Ising model on the fcc lattice of corners and face centres, with J₁, J₁′, J₂, W and h

The infinite fcc lattice of corners and face centres consists of the integer points (x, y, z) with no odd coordinate (type A) or two (type B), with metric R² = x² + y² + z². Each site has a spin σ = ±1, and H = Σ J σᵢσⱼ + Σ W σᵢσⱼσₖ − Σ h σᵢ, counting each pair once, with couplings labelled by symmetry class. W acts on every image of the equilateral triangle (0,0,0), (1,1,0), (1,0,1) (6 per site).

class | R² | example | pairs per site
1 | 2 | (0,0,0) to (1,1,0), A–B | 3
1′ | 2 | (1,1,0) to (1,0,1), B–B | 3
2 | 4 | (−1,1,0) to (1,1,0), B–B, ends share 2 class-1 neighbours | 3/2

Bound the ground-state energy per site, E₀, for (J₁, J₁′, J₂, W, h) = (−8, 7, 5, −1, 27), (5, 4, 1, −1, 30) and (3, 2, 2, −1, 1).

With spatial averages M = ⟨σ⟩, C = ⟨σᵢσⱼ⟩ and T = ⟨σᵢσⱼσₖ⟩, the energy per site is E = 3J₁C₁ + 3J₁′C₁′ + (3/2)J₂C₂ + 6WT − (1/4)hM_A − (3/4)hM_B. An inequality that holds in every state of a small cluster can be averaged over all the cluster's symmetry images. That makes it a linear constraint on these moments in any configuration, periodic or not. Below, a, b, c, … are the values on a cluster's sites, in order, and brackets give the classes of their pairs. Each step adds a constraint that the last optimum violates, and minimizes E again. The steps were picked from a wider search, with the final certificate known.

For (−8, 7, 5, −1, 27), E = −(27/4)M_A − (81/4)M_B − 24C₁ + 21C₁′ + (15/2)C₂ − 6T. Term by term, E ≥ −171/2 at the moments (M_A, M_B, C₁, C₁′, C₂, T) = (1, 1, 1, −1, −1, 1).
On the pair a (1,1,0), b (1,0,1) [types BB; in class 1′], L₁ = ⟨(1−a)(1−b)⟩ = 1 − 2M_B + C₁′ ≥ 0. It was −2 at the last optimum; now linear programming gives E ≥ −261/4 at (1, 0, 1, −1, −1, 1).
On (0,0,0), (1,1,0) [types AB; in class 1], L₂ = ⟨(1−a)(1+b)⟩ = 1 − M_A + M_B − C₁ ≥ 0. It was −1; now E ≥ −117/2 at (0, 0, 1, −1, −1, 1).
On the right triangle a (0,0,0), b (−1,1,0), c (1,1,0) [types ABB; ab, ac in class 1; bc in 2], ⟨(b+c−a)²⟩ = 3 − 4C₁ + 2C₂ ≥ 1, as the sum is odd, so L₃ = 1 − 2C₁ + C₂ ≥ 0. It was −2; now E ≥ −87/2 at (0, 0, 1, −1, 1, 1).
On (0,0,0), (1,1,0), (1,0,1) [types ABB; ab, ac in 1; bc in 1′], (b+c−a)² ≥ 1 gives L₄ = 1 − 2C₁ + C₁′ ≥ 0. It was −2; now E ≥ −165/4 at (1, 0, 0, −1, −1, 1).
On (1,−1,0), (1,1,0), (1,0,1) [types BBB; ac, bc in 1′; ab in 2], (a+b+c)² ≥ 1 gives L₅ = 1 + 2C₁′ + C₂ ≥ 0. It was −2; now E ≥ −37 at (1, 1/3, 1/3, −1/3, −1/3, 1).
On (0,0,0), (1,1,0), (1,0,1) [types ABB; ab, ac in 1; bc in 1′; abc in T], L₆ = ⟨(1−a)(1−b)(1−c)⟩ = 1 − M_A − 2M_B + 2C₁ + C₁′ − T ≥ 0. It was −4/3; now E ≥ −29 at (1, 1/3, 1/3, −1/3, −1/3, −1/3).
On the square a (1,0,−1), b (1,−1,0), c (1,1,0), d (1,0,1) [types BBBB; ab, ac, bd, cd in 1′; ad, bc in 2], ⟨(a+b+c+d−1)²⟩ = 5 − 8M_B + 8C₁′ + 4C₂ ≥ 1, so L₇ = 1 − 2M_B + 2C₁′ + C₂ ≥ 0. It was −2/3; now E ≥ −231/8 at (1, 1/2, 1/2, 0, 0, 0).
The certificate is E + 231/8 = (63/16)L₁ + (117/16)L₃ + (171/16)L₄ + 6L₆ + (3/16)L₇ + (3/4)(1 − M_A), in which no term is negative. From above, a search of periodic cells suggests σ = −1 only at (3,3,0), (0,1,1), (2,1,1), (3,3,2), (1,0,3), (1,2,3), with periods (4,0,0), (0,4,0), (0,0,4) (32-site cell). Per cell 24 of 96, 48 of 96 and 24 of 48 pairs are antiparallel, which matches the optimum, so E₀ = −231/8.
Relative to the ordering energy (a uniformly random configuration’s energy minus this one’s), 231/8, the gap went 196%, 126%, 103%, 51%, 43%, 28%, 0.43%, 0, and dropping one constraint reopens it to 9.1% (L₁), 51% (L₃), 51% (L₄), 21% (L₆) or 0.43% (L₇). For general couplings the multipliers are (48W + 9h − 12J₁ − 24J₁′ − 12J₂)/16 on L₁, (12J₂ + 3h − 12J₁ − 24J₁′ − 48W)/16 on L₃, (24J₁′ − 12J₁ − 12J₂ − 48W − 3h)/16 on L₄, −6W on L₆, (12J₁ + 24J₁′ + 12J₂ + 48W − 3h)/16 on L₇ and (24W + h)/4 on (1 − M_A). Varying J₁′ alone, the proof holds for 55/8 ≤ J₁′ ≤ 77/8. Below 55/8 the structure is beaten by σ = +1 everywhere, with moments (1, 1, 1, 1, 1, 1).

For (5, 4, 1, −1, 30), E = −(15/2)M_A − (45/2)M_B + 15C₁ + 12C₁′ + (3/2)C₂ − 6T. With L₁ to L₇, E ≥ −27/2 at (1, 1, 0, 1, −1, −1).
On the sites of L₂, L₈ = ⟨(1−a)(1−b)⟩ = 1 − M_A − M_B + C₁ ≥ 0. It was −1, but (−1, 1, −1, 1, −1, −1) still reaches −27/2.
On (−1,1,0), (1,1,0) [types BB; in class 2], L₉ = ⟨(1−a)(1−b)⟩ = 1 − 2M_B + C₂ ≥ 0. It was −2; now E ≥ −51/4 at (0, 1/2, −1/2, 0, 0, −1).
On the regular tetrahedron a (0,0,0), b (1,1,0), c (1,0,1), d (0,1,1) [types ABBB; ab, ac, ad in 1; bc, bd, cd in 1′], ⟨(a+b+c+d−1)²⟩ = 5 − 2M_A − 6M_B + 6C₁ + 6C₁′ ≥ 1, so L₁₀ = 2 − M_A − 3M_B + 3C₁ + 3C₁′ ≥ 0. It was −1; now E ≥ −12 at (1/2, 1/2, 0, 0, 0, −1/2).
On a (1,0,−1), b (1,−1,0), c (0,0,0), d (1,1,0), e (1,0,1) [types BBABB; ac, bc, cd, ce in 1; ab, ad, be, de in 1′; ae, bd in 2], ⟨(a+b+c+d+e−2)²⟩ = 9 − 4M_A − 16M_B + 8C₁ + 8C₁′ + 4C₂ ≥ 1, so L₁₁ = 2 − M_A − 4M_B + 2C₁ + 2C₁′ + C₂ ≥ 0. It was −1/2; now E ≥ −23/2 at (1, 1/3, 1/3, −1/3, 1/3, −1/3).
The certificate is E + 23/2 = (9/4)L₁ + 6L₆ + (1/2)L₇ + (1/4)L₈ + (1/4)L₁₀ + L₁₁. Take σ = −1 only where 2x + z ≡ 1 mod 4 (8-site cell). Per cell 8 of 24, 16 of 24 and 4 of 12 pairs are antiparallel, which matches the optimum, so E₀ = −23/2.
Relative to the ordering energy, 23/2, the gap went 17%, 17%, 11%, 4.3%, 0, and dropping one constraint reopens it to 17% (L₁), 96% (L₆), 1.1% (L₇), 4.3% (L₁₀) or 4.3% (L₁₁). Dropping just L₈ costs nothing. As T = −1/3 − L₆ − (1/3)L₇ + (1/3)L₈ + (1/3)L₁₀ + (1/3)L₁₁, any configuration within ε of E₀ has −1/3 − (2/3)ε ≤ T ≤ −1/3 + (4/3)ε.

For (3, 2, 2, −1, 1), E = −(1/4)M_A − (3/4)M_B + 9C₁ + 6C₁′ + 3C₂ − 6T. With L₁ to L₁₁, E ≥ −139/8 at (−1, −1/2, −1, 0, −1, 1).
On the regular tetrahedron a (0,0,0), b (1,1,0), c (1,0,1), d (0,1,1) [types ABBB; bc, bd, cd in class 1′; abc, abd, acd in T], ⟨(1−a)(1−b)(1−c)(1−d) + (1−a)(1+b)(1+c)(1+d)⟩ = 2 − 2M_A + 6C₁′ − 6T, so L₁₂ = 1 − M_A + 3C₁′ − 3T ≥ 0. It was −1; now E ≥ −31/2 at (−1, −1/3, −1, 0, −1, 2/3).
On the sites of L₁₁, ⟨(a+b+2c+d+e+1)²⟩ = 9 + 4M_A + 8M_B + 16C₁ + 8C₁′ + 4C₂ ≥ 1, so L₁₃ = 2 + M_A + 2M_B + 4C₁ + 2C₁′ + C₂ ≥ 0. It was −14/3; now E ≥ −115/12 at (−1/3, 0, −4/9, 5/9, −1, 1).
On a (1,0,−1), b (1,−1,0), c (0,0,0), d (1,1,0), e (1,0,1) [types BBABB], add these lines, whose means follow the arrows:
  −(a + b + d + e) → −4M_B
  ac + bc + cd + ce → 4C₁
  2(ae + bd) → 4C₂
  −2(abc + acd + bce + cde) → −8T
Over 2⁵ states the least sum is −4, so L₁₄ = 1 − M_B + C₁ + C₂ − 2T ≥ 0. It was −22/9; now E ≥ −169/28 at (1/7, 0, −2/7, −3/14, −4/7, 1/14).
On the sites of L₁₁, ⟨(a+b+c+d+e)²⟩ = 5 + 8C₁ + 8C₁′ + 4C₂ ≥ 1, so L₁₅ = 1 + 2C₁ + 2C₁′ + C₂ ≥ 0. It was −4/7; now E ≥ −6 at (−1, 1/3, −1/3, −1/3, 1/3, 1/3).
The certificate is E + 6 = (15/16)L₆ + (1/16)L₇ + (11/16)L₁₂ + (11/8)L₁₃ + (3/2)L₁₄ + (1/16)L₁₅. Take σ = −1 only at (0,0,0), (0,1,1), (0,0,2), (1,0,3), with periods (2,0,0), (0,2,0), (0,0,4) (8-site cell). Per cell 16 of 24, 16 of 24 and 4 of 12 pairs are antiparallel, which matches the optimum, so E₀ = −6.
Relative to the ordering energy, 6, the gap went 190%, 158%, 60%, 0.60%, 0, and dropping one constraint reopens it to 15% (L₆), 48% (L₁₂), 67% (L₁₃), 60% (L₁₄) or 0.60% (L₁₅). Dropping just L₇ costs nothing. The simpler choice of σ = +1 on type A and σ = −1 on type B has moments (1, −1, −1, 1, 1, 1), so the certificate's nonzero terms are L₇ = 6 and L₁₅ = 2, and it lies (1/16)·6 + (1/16)·2 = 1/2 above the lower bound.

The searches whose results were kept took 1 s.